Weighted cluster bounds for the attractive Hubbard model on the hyperhoneycomb lattice at n = 1/2

Spin-½ electrons move on an infinite three-dimensional lattice with sites A, B, C and D in each cell. Each cell's bonds, with the far end's cell offset in brackets, are of two types:
  α (zigzag chains): A–B, C–D, B–A(1,0,0), D–C(0,1,0), with t = 1
  β (between chains): B–C, D–A(0,0,1), with t = 1.5
Each site has three bonds.

  H = −Σ_bonds t T_ij + Σ_sites U d_i,

with T_ij = Σ_σ (c†_iσ c_jσ + h.c.), n_i = n_i↑ + n_i↓ and d_i = n_i↑ n_i↓. Here U = −8. There are n = 1/2 electrons per site, or 2 per cell, and e is the ground-state energy per site. How well do clusters of 2 to 8 sites, and stars, bound e from below?

Bounds are rounded outwards (lower ones down, upper ones up), and levels are rounded down unless marked “about”. Unless stated otherwise, gaps and percentages come from the printed numbers.

Single bonds. Sharing each site's terms equally among its bonds writes H − μ Σ n_i, with μ = −5.6, as a sum of two-site operators h.
  α, 4 per cell: h = −T_12 − (8/3)(d_1 + d_2) + (28/15)(n_1 + n_2). Its covalent and even ionic singlets form [[56/15, −2], [−2, 16/15]]. With N = 0 to 4 electrons the lowest levels are 0, 13/15, 2.4 − (2/3)√13 ≥ −0.0038, 29/15 and 32/15.
  β, 2 per cell: h = −1.5 T_12 − (8/3)(d_1 + d_2) + (28/15)(n_1 + n_2). Its covalent and even ionic singlets form [[56/15, −3], [−3, 16/15]]. The levels are 0, 11/30, 2.4 − (1/3)√97 ≥ −0.8830, 43/30 and 32/15.
A cell has ⟨Σ n_i⟩ = 2, so e ≥ [4 × (−0.0038) + 2 × (−0.883) − 5.6 × 2]/4 = −3.2453.

Stars. Give each site its own terms, with μ = −4.4, and half of each of its bonds. Its neighbours then enter through a single orbital 2, with hopping ½√(Σt²).
  Σt² = 2 × 1² + 1.5², so h = −√1.0625 T_12 − 8 d_1 + 4.4 n_1, with lowest levels 0, 2.2 − 0.05√2361 ≥ −0.2296, −0.6076, 2.6 − 0.05√1721 ≥ 0.5257 and 0.8 for N = 0 to 4.
So e ≥ [4 × (−0.6076) − 4.4 × 2]/4 = −2.8076.

Upper bounds come from trial states. Uncorrelated sites, filled at random so as to minimize just the on-site terms, have energy −2. A BCS state (on-site pair amplitudes up to 0.38) gives e ≤ −2.3762. Separate rods holding 5/6 of the bonds, in matrix-product states of bond dimension 120, give e ≤ −2.3816. A gap is the distance from a lower bound to −2.3816, relative to the energy −2 + 2.3816 = 0.3816 gained over the uncorrelated sites.

Anderson's clusters. Averaging a ground state over the lattice's symmetries keeps its energy and gives equivalent terms equal means. All sites are equivalent. So if a cluster operator h has the same total coefficient, for each type of term, as one cell of H − μ Σ n_i, then 4e − 2μ = ⟨h⟩, which is at least the lowest level λ of h over all sectors of particle number and Sᶻ. Each bound has its own best μ, and a cluster's means refer to a mixture of the lowest states of h with the right density. The table gives the lower bound on e when each total is shared equally, and when the shares are optimized. Sites are named by position, so B100 is site B of cell (1,0,0).
row | sites | shape | bonds | largest sector | equal weights | optimized | gap | seconds
(a) | A000 B000 C000 | path | 1α 1β | 9 | −2.9967 | −2.7968 | 109% | <0.1
(b) | B000 C000 D000 A001 | path | 1α 2β | 36 | −3.3608 | −2.7173 | 88% | <0.1
(c) | A000 B000 C000 A100 | star | 2α 1β | 36 | −3.1054 | −2.6798 | 78% | 0.1
(d) | B000 C000 D000 B010 C010 | path | 2α 2β | 100 | −2.8713 | −2.6730 | 76% | 0.2
(e) | A001 B001 C001 D100 A101 | tree | 2α 2β | 100 | −2.9142 | −2.5997 | 57% | 0.3
(f) | B000 C000 D000 A001 B010 C010 | tree | 2α 3β | 400 | −2.9597 | −2.5681 | 49% | 0.5
(g) | A001 B001 C001 D100 A101 B101 | tree | 3α 2β | 400 | −2.8335 | −2.5505 | 44% | 0.4
(h) | B000 C000 D000 A001 B001 B010 C010 | tree | 3α 3β | 1225 | −2.7970 | −2.5461 | 43% | 2
(i) | A001 B001 C001 D100 A101 B101 C101 | tree | 3α 3β | 1225 | −2.8450 | −2.5370 | 41% | 2
(j) | B000 C000 D000 A001 B010 C010 D010 A011 | tree | 3α 4β | 4900 | −2.9292 | −2.5279 | 38% | 11
(k) | A001 B001 C001 D100 A101 B101 C101 A201 | tree | 4α 3β | 4900 | −2.8328 | −2.5228 | 37% | 12
With equal weights (b), (c), (f), (i), (j) and (k) each lose to some smaller cluster. Optimized, (b) with 4 sites beats every equal-weight row.

Number the sites as listed, from 1. Row (a) has bonds α 12, β 23. Its optimized weights, at μ = −5.59, round to
  h = −4 T_12 − 3 T_23 − 6.75 d_1 − 24.37 d_2 − 0.88 d_3 + 5.19 n_1 + 15.37 n_2 + 1.8 n_3.
With 0, 1, 2, … electrons the lowest levels are about 0.000, 0.95, −0.010, 1.95, 2.65, 10.51, 12.72. The proved minimum gives e ≥ [−0.0096 − 5.59 × 2]/4 = −2.7974. A separate certificate, not shown, has less rounded coefficients, and its own minimum over all particle numbers gives −2.7968.

Row (f) has bonds α 23 36, β 12 34 56. Its optimized weights, at μ = −4.88, round to
  h = −4(T_23 + T_36)/2 − 1.51(T_12 + T_56)/2 − 1.49 T_34 − 0.29(d_1 + d_5)/2 − 12.87(d_2 + d_6)/2 − 17.67 d_3 − 1.17 d_4 + 0.59(n_1 + n_5)/2 + 7.79(n_2 + n_6)/2 + 10.29 n_3 + 0.85 n_4.
The levels are about 0.00, 0.09, −0.513, −0.41, −0.511, −0.30, −0.36, 0.38, 0.72, 1.80, 2.18, 6.52, 7.04. The proved minimum gives e ≥ [−0.5135 − 4.88 × 2]/4 ≥ −2.5684. A separate certificate with less rounded coefficients gives −2.5681.

Row (g) has bonds α 12 25 56, β 23 45. Its optimized weights, at μ = −4.85, round to
  h = −1.69(T_12 + T_56)/2 − 2.31 T_25 − 3(T_23 + T_45)/2 − 0.41(d_1 + d_6)/2 − 27.58(d_2 + d_5)/2 − 4.01(d_3 + d_4)/2 + 0.48(n_1 + n_6)/2 + 16.17(n_2 + n_5)/2 + 2.75(n_3 + n_4)/2.
The levels are about 0.00, 0.06, −0.501, −0.39, −0.502, −0.22, −0.23, 0.08, 0.09, 1.97, 2.25, 6.36, 6.80. The proved minimum gives e ≥ [−0.5024 − 4.85 × 2]/4 = −2.5506. A separate certificate with less rounded coefficients gives −2.5505.

Row (i) has bonds α 12 25 56, β 23 45 67. In its certificate, at μ = −4.87, h is the sum over rows of the coefficient times the average of the operators.
operators | equal share | mean at equal shares (uncertified) | optimized coefficient, rounded
T_ij on α bonds, total −4:
  T_12 | 1/3 | 1.03 | −0.68
  T_25 | 1/3 | 0.89 | −2.05
  T_56 | 1/3 | 1.10 | −1.27
T_ij on β bonds, total −3:
  T_23 | 1/3 | 0.60 | −1.22
  T_45 | 1/3 | 0.41 | −1.38
  T_67 | 1/3 | 0.54 | −0.4
d_i, total −32:
  d_1 | 1/7 | 0.14 | −0.39
  d_2 | 1/7 | 0.42 | −11.37
  d_3 | 1/7 | 0.03 | −1.49
  d_4 | 1/7 | 0.02 | −1.13
  d_5 | 1/7 | 0.28 | −14.11
  d_6 | 1/7 | 0.33 | −3.65
  d_7 | 1/7 | 0.05 | 0.14
n_i, total 19.48:
  n_1 | 1/7 | 0.42 | 0.32
  n_2 | 1/7 | 1.09 | 6.67
  n_3 | 1/7 | 0.13 | 1.08
  n_4 | 1/7 | 0.07 | 0.9
  n_5 | 1/7 | 0.81 | 8.23
  n_6 | 1/7 | 0.84 | 2.21
  n_7 | 1/7 | 0.15 | 0.07
The levels are about 0.00, −0.01, −0.411, −0.410, −0.407, −0.35, −0.26, −0.07, 0.01, 0.50, 0.80, 2.46, 2.77, 6.55, 6.96. The proved minimum gives e ≥ [−0.4109 − 4.87 × 2]/4 ≥ −2.5378. A separate certificate with less rounded coefficients gives −2.5370. Equal weights let ⟨n_2⟩ exceed ⟨n_4⟩ by 1.02, and the optimum brings both to about 0.50.

Reweighting (i) gains 0.3080, or 66% of its gap at equal weights. By the unrounded bounds of separate runs, reweighting only n_i gives 52% of that gain, only d_i gives 37% and only T_ij gives 2%. Reweighting all but n_i gives 37%, all but d_i gives 53% and all but T_ij gives 88%.

The gap 0.1554 of (i) splits among the terms of H by the difference of their uncertified means:
term | coefficient per site | mean in the bound | in the best trial state | part of the gap
T_ij on α bonds | −1 | 0.5360 | 0.2722 | 0.264
T_ij on β bonds | −0.75 | 0.6662 | 0.5633 | 0.077
d_i | −8 | 0.1877 | 0.2109 | −0.186

Result: −2.5228 ≤ e ≤ −2.3816, a gap of 37%. The lower bound comes from row (k), by a separate certificate that is not shown. The best mean-field energy found, −2.3762, is too high by 0.0054 to 0.1466.